Ground-state phase diagram of the hard-core lattice gas on the tetragonal lattice of chains

The infinite tetragonal lattice of chains consists of the integer points (x, y, z), with metric R² = 3x² + 3y² + z². Each site has an occupation n = 0 or 1, and H = Σ V nᵢnⱼ − Σ μ nᵢ, counting each pair once, with couplings labelled by symmetry class. No two particles may form a pair of class 1, 2, 3 or 3′.

class | R² | example | pairs per site
1 | 1 | (0,0,0) to (0,0,1) | 1
2 | 3 | (0,0,0) to (1,0,0) | 2
3 | 4 | (0,0,0) to (1,0,1), Δz = ±1 | 4
3′ | 4 | (0,0,0) to (0,0,2), Δz = ±2 | 1
4 | 6 | (0,0,0) to (1,1,0) | 2
5 | 7 | (0,0,0) to (1,0,2), Δz = ±2 | 4

Bound the ground-state energy per site, E₀, for all real V₄, V₅ and μ.

With spatial averages θ = ⟨n⟩ and P = ⟨nᵢnⱼ⟩, the energy per site is E = −μθ + 2V₄P₄ + 4V₅P₅. An inequality that holds in every state of a small cluster can be averaged over all the cluster's symmetry images. That makes it a linear constraint on these moments in any configuration, periodic or not. Below, a, b, c, … are the values on a cluster's sites, in order, and brackets give the classes of their pairs.

On the pair a (0,0,0), b (1,1,0) [in class 4], L₁ = ⟨a(1−b)⟩ = θ − P₄ ≥ 0.
On the triangle a (1,0,0), b (0,1,0), c (0,0,2) [ab in class 4; ac, bc in 5], the integer N = a+b−c has ⟨N⟩ = θ and ⟨N²⟩ = 3θ + 2P₄ − 4P₅, so N(N−1) ≥ 0 gives L₂ = θ + P₄ − 2P₅ ≥ 0.
On a (0,0,0), b (1,0,0), c (0,0,1), d (1,0,1), e (0,0,2), f (1,0,2) [ab, ac, ad, ae, bc, bd, bf, cd, ce, cf, de, df, ef excluded; af, be in 5], N = a+b+c+d+e+f has ⟨N⟩ = 6θ and ⟨N²⟩ = 6θ + 4P₅, so (N−1)(N−2) ≥ 0 gives L₃ = 1 − 6θ + 2P₅ ≥ 0.
On a (0,0,0), b (1,0,0), c (0,1,0), d (1,1,0), e (0,0,1), f (1,0,1), g (0,1,1), k (1,1,1), l (0,0,2), add these lines, whose means follow the arrows:
  k − (a + b + c + d + e + f + g) → −6θ
  ad + bc + fg − ek → 2P₄
  bg + cf + de − ak − 2kl → 0, in a further class 5′, with R² = 7
Over 23 allowed states the least sum is −1, so L₄ = 1 − 6θ + 2P₄ ≥ 0.
On the sites of L₄, add:
  4l − (a + b + c + d + e + f + g + k) → −4θ
  5bc + ad + ek + fg → 8P₄
  −4(bl + cl) → −8P₅
  ak + bg + cf + de − 4kl → 0, in class 5′
Over 23 allowed states the least sum is −1, so L₅ = 1 − 4θ + 8P₄ − 8P₅ ≥ 0.

These, with the obvious P₄ ≥ 0 and P₅ ≥ 0, enclose a polytope with 6 vertices. As E is linear, its least value at a vertex bounds E₀ from below.

vertex | k with Lₖ = 0 | θ | P₄ | P₅ | E
I | 1, 2 | 0 | 0 | 0 | 0
II | 1, 2, 3, 4, 5 | 1/4 | 1/4 | 1/4 | (2V₄ + 4V₅ − μ)/4
III | 1, 3 | 1/6 | 1/6 | 0 | (2V₄ − μ)/6
IV | 4, 5 | 1/6 | 0 | 1/24 | (V₅ − μ)/6
V | 3, 4 | 1/6 | 0 | 0 | −μ/6
VI | 2, 5 | 1/8 | 0 | 1/16 | (2V₅ − μ)/8

Periodic structures realize these:
I: the empty lattice.
II: particles only where 2x + 2y + z ≡ 0 mod 4 (4-site cell, space group I4/mmm).
III: particles only where 3x + 3y + z ≡ 0 mod 6 (6-site cell, space group I4/mmm).
IV: particles only where 2x + 3y − z ≡ 0 mod 6 (6-site cell, space group C2/m).
V: particles only where x + 3y + 2z ≡ 0 mod 6 (6-site cell, space group C2/m).
VI: particles only at (0,0,0), with periods (1,0,2), (−1,0,2), (0,2,0) (8-site cell, space group Cmmm).

As all 6 are realized, the bound is always exact. A realized vertex is a ground state wherever no adjacent vertex (in brackets) is lower:
I: 2V₄ + 4V₅ ≥ μ (II), 2V₄ ≥ μ (III), μ ≤ 0 (V), 2V₅ ≥ μ (VI).
II: μ ≥ 2V₄ + 4V₅ (I), μ ≥ 2V₄ + 12V₅ (III), μ ≥ 6V₄ + 10V₅ (IV), μ ≥ 6V₄ + 12V₅ (V), μ ≥ 4V₄ + 6V₅ (VI).
III: μ ≥ 2V₄ (I), 2V₄ + 12V₅ ≥ μ (II), V₄ ≤ 0 (V).
IV: 6V₄ + 10V₅ ≥ μ (II), V₅ ≤ 0 (V), 2V₅ + μ ≥ 0 (VI).
V: μ ≥ 0 (I), 6V₄ + 12V₅ ≥ μ (II), V₄ ≥ 0 (III), V₅ ≥ 0 (IV).
VI: μ ≥ 2V₅ (I), 4V₄ + 6V₅ ≥ μ (II), 2V₅ + μ ≤ 0 (IV).

The last table starts from the box in which each moment has its own range, and admits the Lₖ by cluster size. It counts the region's vertices and those that a structure realizes. The searches whose results were kept took 0.2 s, with candidate clusters and inequalities already listed.

inequalities | vertices | realized | relative volume
none | 8 | 1 | 601
up to 2 sites | 6 | 1 | 301
up to 3 sites | 5 | 1 | 150
up to 6 sites | 5 | 4 | 1.11
up to 9 sites | 6 | 6 | 1.00